The order of the levels of a sum of inverse powers

In the continuum in three dimensions, H = −∇² + V(r) (ħ = 1, mass ½), with V(r) = −4/√r + 6/r. A level's label starts with its number of radial nodes plus one. In what order do the lowest levels come, and how short a proof does each step have?

Bounds are rounded outwards (lower ones down, upper ones up), and each staircase's heights away from the curve that it bounds, sometimes with an extra margin. Gaps between levels come from the printed numbers.

At a fixed energy ε, w = √r times the radial function obeys w″ = Qw in the variable ln r, with Q = (ℓ + ½)² + r²(V − ε). By Sturm's theorem its zeros count the sector's levels below ε, and raising Q can only remove zeros. So a staircase above Q can prove that one level is below ε, and a staircase below Q that the next is above. The table lists consecutive levels from a validated integration, with the running number of states, not counting spin. It then gives the gap to the next level, between the middles of their intervals and relative to the lower one's binding energy, a separating ε, and the fewest steps found for the two staircases, with at most 60 each and round radii.

level | E between | states | gap | ε | steps
1s | −0.6236 and −0.6235 | 1 | 2.8% | −0.615 | 13 + 7
1p | −0.6059 and −0.6058 | 4 | 4.4% | −0.59 | 7 + 5
1d | −0.5795 and −0.5794 | 9 | 3.3% | −0.57 | 10 + 15
2s | −0.56010 and −0.56009 | 10 | 1.6% | −0.554 | 26 + 19
1f | −0.55111 and −0.55110 | 17 | 0.72% | – | none found
2p | −0.54712 and −0.54711 | 20 | 3.6% | −0.537 | 15 + 12
2d | −0.52741 and −0.52740 | 25 | 0.67% | −0.5249 | 57 + 54
1g | −0.52387 and −0.52386 | 34 | 2.2% | −0.52 | 17 + 24
3s | −0.5124 and −0.5123 | 35 | – | – | –

Two of these pairs of staircases are written out below. On a step of height ±k², let a be k times its length in ln r. Then y = w′/w becomes k(y + k tanh a)/(k + y tanh a) for +k², and k(y − k tan a)/(k + y tan a) for −k². A finite first step starts w at y = k, and the last step adds a zero if it's entered with y < −k. A wall is an infinitely high step, which starts w at zero or ends the count. Each row gives the radius where a step ends, its height (proved in interval arithmetic), a, the new y and the zeros so far. The proof itself uses unrounded a and y.

For 1d < −0.57, Q = 6.25 + 6r − 4r^(3/2) + 0.57r², and a staircase above Q must give at least one zero:
r | height | a | y | zeros
7.1 | 9.24 | – | 3.040 | 0
9.2 | 1.91 | 0.3581 | 2.002 | 0
11 | −1.92 | 0.2476 | 1.210 | 0
13 | −4.71 | 0.3625 | 0.3191 | 0
17.5 | −6.9 | 0.7808 | −2.038 | 0
19.5 | −4.44 | 0.2280 | −3.259 | 0
22 | 1.38 | 0.1417 | −5.076 | 0
25.5 | 14.82 | 0.5684 | −9.612 | 0
34 | 76.17 | 2.511 | 11.49 | 1
∞ | wall | – | – | 1

For 2s > −0.57, Q = 0.25 + 6r − 4r^(3/2) + 0.57r², and a staircase below Q must give at most one zero:
r | height | a | y | zeros
0.47 | 0.2 | – | 0.4472 | 0
3.6 | 1.9 | 2.806 | 1.373 | 0
4.8 | 0.1 | 0.09097 | 1.006 | 0
5.6 | −1.3 | 0.1758 | 0.6945 | 0
6.3 | −2.6 | 0.1899 | 0.3551 | 0
7.1 | −4.1 | 0.2421 | −0.1388 | 0
8 | −5.8 | 0.2874 | −0.8655 | 0
9 | −7.6 | 0.3247 | −2.005 | 0
10.5 | −10.1 | 0.4899 | −5.577 | 0
19.5 | −14 | 2.316 | −0.5827 | 1
21.5 | −10.5 | 0.3164 | −1.746 | 1
23.5 | −6.1 | 0.2197 | −2.729 | 1
26 | 0.3 | 0.05537 | −3.725 | 1
31 | 11.2 | 0.5886 | −4.752 | 1
∞ | 43.6 | – | k ≈ 6.603 | 1

For 1g < −0.52, Q = 20.25 + 6r − 4r^(3/2) + 0.52r², and a staircase above Q must give at least one zero:
r | height | a | y | zeros
8.5 | 23.09 | – | 4.805 | 0
10.5 | 9.7 | 0.6581 | 3.493 | 0
12 | 4.49 | 0.2829 | 2.803 | 0
13.5 | 0.86 | 0.1092 | 2.185 | 0
14.5 | −2.38 | 0.1102 | 1.742 | 0
15.5 | −4.27 | 0.1378 | 1.303 | 0
16.5 | −5.91 | 0.1520 | 0.8598 | 0
18 | −7.27 | 0.2346 | 0.2001 | 0
22 | −8.73 | 0.5929 | −1.713 | 0
23.5 | −7.26 | 0.1777 | −2.480 | 0
25 | −4.74 | 0.1347 | −3.281 | 0
26.5 | −1.24 | 0.06489 | −4.148 | 0
28.5 | 5.03 | 0.1632 | −5.400 | 0
31 | 15.57 | 0.3318 | −7.363 | 0
35 | 39 | 0.7579 | −13.71 | 0
45 | 135.78 | 2.928 | 12.50 | 1
∞ | wall | – | – | 1

For 3s > −0.52, Q = 0.25 + 6r − 4r^(3/2) + 0.52r², and a staircase below Q must give at most two zeros:
r | height | a | y | zeros
0.63 | 0.2 | – | 0.4472 | 0
2.95 | 2.2 | 2.290 | 1.467 | 0
3.8 | 0.9 | 0.2402 | 1.239 | 0
4.4 | −0.3 | 0.08030 | 1.011 | 0
5 | −1.5 | 0.1566 | 0.7233 | 0
5.7 | −3.1 | 0.2307 | 0.2825 | 0
6.3 | −4.6 | 0.2147 | −0.1799 | 0
6.9 | −6.1 | 0.2247 | −0.7570 | 0
7.5 | −7.7 | 0.2314 | −1.508 | 0
8 | −9 | 0.1936 | −2.325 | 0
8.7 | −10.9 | 0.2769 | −4.080 | 0
9.8 | −13.8 | 0.4423 | −12.17 | 0
13.5 | −22.4 | 1.516 | 2.146 | 1
15 | −25.2 | 0.5289 | −0.6300 | 1
16.5 | −27.3 | 0.4980 | −3.714 | 1
24.5 | −29.6 | 2.151 | 2.248 | 2
26 | −25.7 | 0.3012 | 0.5915 | 2
27.5 | −22.6 | 0.2666 | −0.6838 | 2
29 | −18.4 | 0.2278 | −1.743 | 2
31 | −13.2 | 0.2423 | −2.996 | 2
33 | −4.5 | 0.1326 | −4.040 | 2
36 | 6.2 | 0.2167 | −5.366 | 2
41 | 26.1 | 0.6644 | −6.154 | 2
∞ | 70.2 | – | k ≈ 8.379 | 2